Stability against breakup of π⁺ μ⁺ π⁻ μ⁻

Four point charges move in continuous three-dimensional space, with H = Σ pᵢ²/2mᵢ + Σᵢ<ⱼ qᵢqⱼ/rᵢⱼ and ħ = 1. Particles 1 to 4 are π⁺, π⁻, μ⁺, μ⁻, with charges +1, −1, +1, −1 and masses 1.321, 1.321, 1, 1 in muon masses, so that energies are in muonic hartree. Only Coulomb forces act, and nothing decays. E is the bottom of the spectrum, at zero total momentum. Labels such as 12 name groups of particles. Is there a bound state, and by how much?

All bounds are rounded outwards (lower ones down, upper ones up), with T and the required −V rounded up. Percentages come from the printed numbers and, except the first trial function's, are rounded down.

By the HVZ theorem the continuum starts at the lowest breakup into two fragments. A trial energy proves binding only against lower bounds on those. A fragment with no attraction counts as 0, and a pair with attraction −g/r and ν = 1/mᵢ + 1/mⱼ has −g²/(2ν). Triples are bounded below by a verified local energy (Barta) or by their pairs. Upper bounds come from Gaussians or from their own breakups. Rounded outwards:
12 (π⁺ π⁻): g = 1, ν = 1/1.321 + 1/1.321, energy −0.33025
14 (π⁺ μ⁻), 23: g = 1, ν = 1/1.321 + 1, energy [−0.28458, −0.28457]
34 (μ⁺ μ⁻): g = 1, ν = 2, energy −0.25
123 (π⁺ π⁻ μ⁺), 124: [−0.33297, −0.33100], at least 0.22% below its pair 12
134 (π⁺ μ⁺ μ⁻), 234: [−0.28823, −0.28628], at least 0.59% below its pair 14

The breakups, up to symmetry, are:
fragments | their charges | energy
12 + 34 | 0, 0 | −0.58025
14 + 23 | 0, 0 | [−0.56916, −0.56914]
123 + 4 | +1, −1 | [−0.33297, −0.33100]
134 + 2 | +1, −1 | [−0.28823, −0.28628]
13 + 24 | +2, −2 | 0
The lowest is 12 + 34.

A first trial function is exp(−Σ aᵢⱼrᵢⱼ²), with a₁₂ = 0.12, a₁₄ = a₂₃ = 6.2×10⁻⁴, a₃₄ = 0.070 and the rest zero. Its kinetic energy is (3/2)Σaν ≈ (3/2)(0.12 × 1.514 + 2 × 6.2×10⁻⁴ × 1.757 + 0.070 × 2) ≈ 0.486. Each ⟨1/r⟩ is √(8/(πΩ)), where Ω is the pair's resistance in a network of conductances aᵢⱼ: Ω₁₂ = 8.312, Ω₁₃ = Ω₂₄ = 812.1, Ω₁₄ = Ω₂₃ = 812.1, Ω₃₄ = 14.22. The potential energy is −0.5535 + 2 × 0.05600 − 2 × 0.05600 − 0.4232 ≈ −0.977. The total, about −0.491, is 15% short of −0.58025.

Sums of such Gaussians, symmetrized and with every aᵢⱼ locally optimized as a random search adds terms, under a growing cap on their widths, give in ball arithmetic the upper bounds U. Margins are relative, and rounded down.
Gaussians | U | margin below −0.58025 | seconds
1 | −0.511 | −12.0% | 0.2
3 | −0.561 | −3.32% | 0.5
8 | −0.577 | −0.561% | 1.3
20 | −0.59027 | 1.72% | 2.9
60 | −0.59339 | 2.26% | 6.6
200 | −0.59366 | 2.31% | 24

U first passes −0.58025 with 20 Gaussians. The system is bound, by at least 0.0134. A separate splitting of H into triples gives E ≥ −0.6652, so the binding energy is at most 0.0850.

In the last trial state (⟨1/r⟩ is rounded so as to raise the energy, and ⟨r⟩ is uncertified):
pairs | qᵢqⱼ | ⟨1/r⟩ | ⟨r⟩ | ⟨r⟩ of the pair alone
12 | −1 | 0.51079 | 3.28 | 2.27
13, 24 | +1 | 0.25048 | 5.37 | –
14, 23 | −1 | 0.38615 | 4.38 | 2.64
34 | −1 | 0.40516 | 3.86 | 3.00
Its potential energy is thus V ≤ −1.1872, and its kinetic energy is found to be T ≤ 0.20120/m₁ + 0.20120/m₂ + 0.14453/m₃ + 0.14453/m₄. For other masses the same state, best dilated, gives E ≤ −V²/(4T). That proves binding if it's below each breakup whose fragments don't have opposite charges, since a 1/r tail binds any that do. For example:
change | T | E ≤ | those breakups ≥ | verdict
m₁ × 0.5 | 0.74599 | −0.4723 | −0.4835 (14 + 23) | undecided
m₁ × 0.9 | 0.61061 | −0.5770 | −0.5629 (12 + 34) | bound
m₁ × 1.1 | 0.57984 | −0.6076 | −0.5960 (12 + 34) | bound
m₁ × 2 | 0.51753 | −0.6808 | −0.6904 (12 + 34) | undecided
m₃ × 0.5 | 0.73821 | −0.4773 | −0.4970 (12 + 34) | undecided
m₃ × 0.9 | 0.60974 | −0.5778 | −0.5671 (12 + 34) | bound
m₃ × 1.1 | 0.58054 | −0.6069 | −0.5922 (12 + 34) | bound
m₃ × 2 | 0.52142 | −0.6757 | −0.6824 (14 + 23) | undecided
At the original masses it's enough that −V ≥ 1.1739 > √(4 × 0.59368 × 0.58025). The repulsions add up to at most 0.5010 and can only raise thresholds, so they could all be 2.6% stronger.

Suppose that only one level of the trial state's symmetry lay below ρ = −0.58025, which isn't proved. With the state's variance of 0.00937 and ρ − U ≥ 0.0134, Temple's inequality would give E ≥ −0.5936630 − 0.00937/0.0134 ≥ −1.293, no better than −0.6652. A further calculation, which weights the residual by the inverse kinetic energy (Lehmann and Goerisch), would give −0.59471. Without the hypothesis, this shows only that some level lies between that value and ρ.